Weighted Anderson clusters for the spin-1 Heisenberg J₁–J₂ chain

Each site n ∈ ℤ has a spin Sₙ of length 1 (ħ = 1), and

H = Σₙ [Sₙ·Sₙ₊₁ − 0.5 Sₙ·Sₙ₊₂].

Bound the ground-state energy per site, e, by sharing each coupling among its copies in a finite cluster, equally and then optimally.

Gaps and percentage ranges come from the printed, rounded bounds, and the ranges are rounded outwards (lower ends down, upper ends up).

If the translates of K add up to H, then e is at least K's lowest level. All bounds are verified and rounded outwards. On S₁S₂S₃, equal shares give

K = (1/2) (S₁·S₂ + S₂·S₃) − (1/2) S₁·S₃.

For total spin 1, with S₁ + S₂ of length 0, 1 or 2, the matrix is [[−1, 2√3/3, 0], [2√3/3, −1/2, √15/6], [0, √15/6, 1/2]]. The sectors of K begin at −0.5 for total spin 0 (1 multiplet), −2 for 1 (3), −1 for 2 (2) and 0.5 for 3 (1). So e ≥ −2.

On S₁…S₅, equal shares give

K = (1/4) (S₁·S₂ + S₂·S₃ + S₃·S₄ + S₄·S₅) − (1/6) (S₁·S₃ + S₂·S₄ + S₃·S₅).

The lowest sectors of K begin at −1.576 for total spin 0 (6 multiplets), −1.9092 for 1 (15), −1.563 for 2 (15) and −1.052 for 3 (10). So e ≥ −1.910.

The lowest multiplet has ⟨S₁·S₂⟩ = −1.52, ⟨S₂·S₃⟩ = −1.35, ⟨S₃·S₄⟩ = −1.35 and ⟨S₄·S₅⟩ = −1.52; ⟨S₁·S₃⟩ = 0.96, ⟨S₂·S₄⟩ = 0.89 and ⟨S₃·S₅⟩ = 0.96. To first order, moving part of a positive coupling to a copy with a higher mean, or of a negative coupling to a copy with a lower mean, raises the level, though the joint optimum need not follow this for every copy. Optimizing and rounding gives

K = 0.15 S₁·S₂ + 0.35 S₂·S₃ + 0.35 S₃·S₄ + 0.15 S₄·S₅ − 0.2 S₁·S₃ − 0.1 S₂·S₄ − 0.2 S₃·S₅.

The lowest sectors of K begin at −1.625 for total spin 0, −1.896 for 1, −1.612 for 2 and −1.170 for 3. So e ≥ −1.896.

Matrix-product states of bond dimension χ give e ≤ −1.751 (χ = 2), −1.788 (χ = 4), −1.811 (χ = 8), −1.814 (χ = 16) and −1.816 (χ = 32 to 48). The table has each cluster's lower bound with equal shares, that level's total spin, and the bound with optimized shares. A gap is the distance to −1.816 as a fraction of |e| ≈ 1.816.

cluster | states | equal shares | total spin | gap | optimized | gap | time
S₁S₂S₃ | 27 | −2 | 1 | 10% | −2 | 10% | 0.01 s
S₁…S₄ | 81 | −2.024 | 0 | 11% | −2 | 10% | 0.01 s
S₁…S₅ | 243 | −1.910 | 1 | 5.2% | −1.896 | 4.4% | 0.05 s
S₁…S₆ | 729 | −1.929 | 0 | 6.2% | −1.896 | 4.4% | 0.1 s
S₁…S₇ | 2187 | −1.880 | 1 | 3.5% | −1.859 | 2.4% | 0.3 s
S₁…S₈ | 6561 | −1.892 | 0 | 4.2% | −1.859 | 2.4% | 3 s
S₁…S₉ | 19683 | −1.865 | 1 | 2.7% | −1.843 | 1.5% | 4 s

So −1.843 ≤ e ≤ −1.816. The lower bound comes from the row S₁…S₉, whose shares are listed below. Optimized, S₁…S₇ already beats the −1.865 of nine spins with equal shares. On S₁…S₇ optimizing gains 0.021. With the rest kept equal, reweighting Sₙ·Sₙ₊₁ alone recovers 99.8% of the unrounded gain; Sₙ·Sₙ₊₂ alone, 71% (separate gains need not add up).

On S₁…S₉, the rounded shares below, listed from left to right, prove e ≥ −1.843. At the optimum, some state of the lowest level gives all copies of a term one mean. The means are uncertified.

term | copies' means at equal shares | new shares | common mean at the optimum | trial state
Sₙ·Sₙ₊₁ | −1.56, −1.34, −1.38, −1.36, −1.36, −1.38, −1.34, −1.56 | 0.02, 0.1, 0.18, 0.2, 0.2, 0.18, 0.1, 0.02 | −1.387 | −1.375
Sₙ·Sₙ₊₂ | 0.96, 0.89, 0.90, 0.89, 0.90, 0.89, 0.96 | −0.08, −0.03, −0.08, −0.11, −0.1, −0.02, −0.08 | 0.912 | 0.882

The classical energy is −1.5, so fluctuations deepen it by 21.0 to 22.9%. Linear spin-wave theory gives −1.7820, above [−1.843, −1.816].

With coupling J on Sₙ·Sₙ₊₂, the cluster S₁…S₅ has these rounded best shares. The upper bounds use χ ≤ 16.

J | equal-share bound | shares of Sₙ·Sₙ₊₁ | Sₙ·Sₙ₊₂ | e ≥ | e ≤
−0.25 | −1.678 | 0.15, 0.35, 0.35, 0.15 | −0.1, −0.05, −0.1 | −1.662 | −1.600
−0.75 | −2.147 | 0.15, 0.35, 0.35, 0.15 | −0.3, −0.15, −0.3 | −2.136 | −2.039
−1 | −2.388 | 0.15, 0.35, 0.35, 0.15 | −0.4, −0.2, −0.4 | −2.378 | −2.269
−1.5 | −2.876 | 0.15, 0.35, 0.35, 0.15 | −0.6, −0.3, −0.6 | −2.868 | −2.740